Moment hierarchy for the Kitaev–Γ model on the honeycomb lattice, K = −1, Γ = 0.2

Spins 1/2 with Pauli matrices σ = (X, Y, Z) sit on the infinite honeycomb lattice. Its 2D cell has two sites (A1, A2), and A2(−1,0) is A2 shifted by (−1,0) cells. Each cell's three bonds are equivalent, with K = −1: x-bond A1–A2; y-bond A1–A2(−1,0); z-bond A1–A2(0,−1).
H = Σ K σᵞᵢσᵞⱼ + Γ Σ (σᵅᵢσᵝⱼ + σᵝᵢσᵅⱼ) counts each bond once, with Γ = 0.2. Here γ is the bond's own axis, and α and β are the other two. Bound the ground-state energy per site, e.

Bounds and proved ranges are rounded outwards (lower ends down, upper ends up). Gaps and percentages come from the printed numbers.

Let k be the mean of ⟨σᵞσᵞ⟩ over the bonds and g that of ⟨σᵅσᵝ + σᵝσᵅ⟩ over the bonds. Then e = −1.5 k + 0.3 g. A symmetry that permutes the bonds' axes permutes X, Y and Z with them, by a rotation that includes time reversal if the permutation is odd. One bond is diagonal in Bell states, with levels 1, 1, −1.4, −0.6. Term by term, e ≥ −(3/2) × 1.4 = −2.1000.

Any state bounds e from above. These repeat a unit along the given cell vectors, perhaps with commuting or disjoint gates on top, so that interval arithmetic can evaluate them on the infinite lattice.
optimized unit | repeated by | e ≤
four unentangled spins | (1,0) (1,−2) | −0.6178
four spins with 6 commuting gates exp(−iθSᶻSᶻ), one a bond, in local axes | (1,0) (1,−2) | −0.8594
one 16-site cluster | (2,0) (2,−4) | −0.8982
one 16-site cluster joined by four 4-site gates | (2,0) (2,−4) | −0.9331

The matrix ⟨P†Q⟩ over any list of operators is positive semidefinite in every state. A ground state averaged over symmetries keeps its energy, so entries can be equated under translations and 12 point operations, and many vanish or coincide by spin symmetries and time reversal. Optimizing over the remaining entries, or moments, is a semidefinite program, whose dual certificate is verified in interval arithmetic. The list is centred on A1, with 1 included, and reach is the sum of an operator's sites' distances from the centre, in bonds. For example, with A1, A2, A2(−1,0), A2(0,−1) as sites 0 to 3, the matrix's real part includes
P \ Q | X₀ | X₁ | Y₃ | iZ₀Y₂ | iZ₀Z₁
X₀ | 1 | k | (1/2)g | k | (1/2)g
X₁ | k | 1 | ⟨X₁Y₃⟩ | 0 | (1/2)g
Y₃ | (1/2)g | ⟨X₁Y₃⟩ | 1 | 0 | 0
iZ₀Y₂ | k | 0 | 0 | 1 | ⟨X₁Y₃⟩
iZ₀Z₁ | (1/2)g | (1/2)g | 0 | ⟨X₁Y₃⟩ | 1

rung | operators added (how many) | moments | e ≥ | relative gap to −0.9331 | uncertified k, g | seconds
1 | X, Y, Z to reach 1 (12); H's own bond strings to reach 1 (9) | 4 | −1.2125 | 30% | 0.58, −1.15 | <0.1
2 | X, Y, Z to reach 6 (192); H's own bond strings to reach 7 (108) | 244 | −1.2125 | 30% | 0.58, −1.15 | 0.1
3 | other Pauli strings on bonds to reach 5 (126) | 349 | −1.0836 | 16% | 0.54, −0.93 | 0.3
4 | products of spins two steps apart to reach 2 (81) | 717 | −1.0723 | 15% | 0.53, −0.92 | 0.7
5 | three-spin products to reach 3 (243) | 1391 | −1.0395 | 11% | 0.52, −0.87 | 2
6 | X, Y, Z to reach 7 (255); H's own bond strings to reach 11 (243); other Pauli strings on bonds to reach 13 (666); products of spins two steps apart to reach 6 (486); three-spin products to reach 5 (324) | 5634 | −1.0255 | 9.9% | 0.51, −0.85 | 81
Three-spin products live on connected triples.

Starting from rung 5's −1.0395, each group of operators is either dropped or extended by one shell, and the extensions' gains were used to choose rung 6:
operators | e ≥ if dropped | next reach (how many) | moments | e ≥ if extended
X, Y, Z | −1.0487 | 7 (255) | 1658 | −1.0395
H's own bond strings | −1.0404 | 9 (171) | 1595 | −1.0387
other Pauli strings on bonds | −1.0500 | 7 (216) | 1607 | −1.0349
products of spins two steps apart | −1.0424 | 4 (243) | 1995 | −1.0325
three-spin products | −1.0723 | 5 (324) | 1954 | −1.0388
Dropping three-spin products costs most, 0.0328 or 31% of that rung's gap. Of the extensions that were run, that of products of spins two steps apart gains most, 0.007 or 6.6% of that rung's gap. Adding other Pauli strings on bonds gained 0.1289 at first, but only 0.0105 of that is lost by dropping them now.

Rung 6 raises the −2.1000 found by hand to −1.0255, with a separate certificate that isn't printed. So −1.0255 ≤ e ≤ −0.9331, which is 0.3153 to 0.4077 below the unentangled state's −0.6178. Diagonalizing 16 sites with periods (3,−2) (1,2) gives an uncertified −0.9563. Minimizing and maximizing a mean under rung 5 and e ≤ −0.9331 bounds it too.
symmetry-averaged mean | rung 6, uncertified | best trial state | proved range
k | 0.514 | 0.478 | 0.419 to 0.542
g | −0.849 | −0.723 | −1.013 to −0.402

At other values of Γ, rung 5 and a state with commuting gates, its repeating unit and angles chosen afresh for each row, give these bounds, beside the rung's uncertified means:
Γ | e ≥ | e ≤ | relative gap | k | g
−0.4 | −1.3807 | −1.1066 | 25% | 0.52 | 1.00
−0.2 | −1.0850 | −0.8763 | 24% | 0.53 | 0.97
0 | −0.8128 | −0.7204 | 13% | 0.54 | 0.00
0.4 | −1.3130 | −1.0544 | 25% | 0.50 | −0.94
0.6 | −1.6001 | −1.2948 | 24% | 0.49 | −0.97
1 | −2.1881 | −1.7897 | 22% | 0.47 | −0.99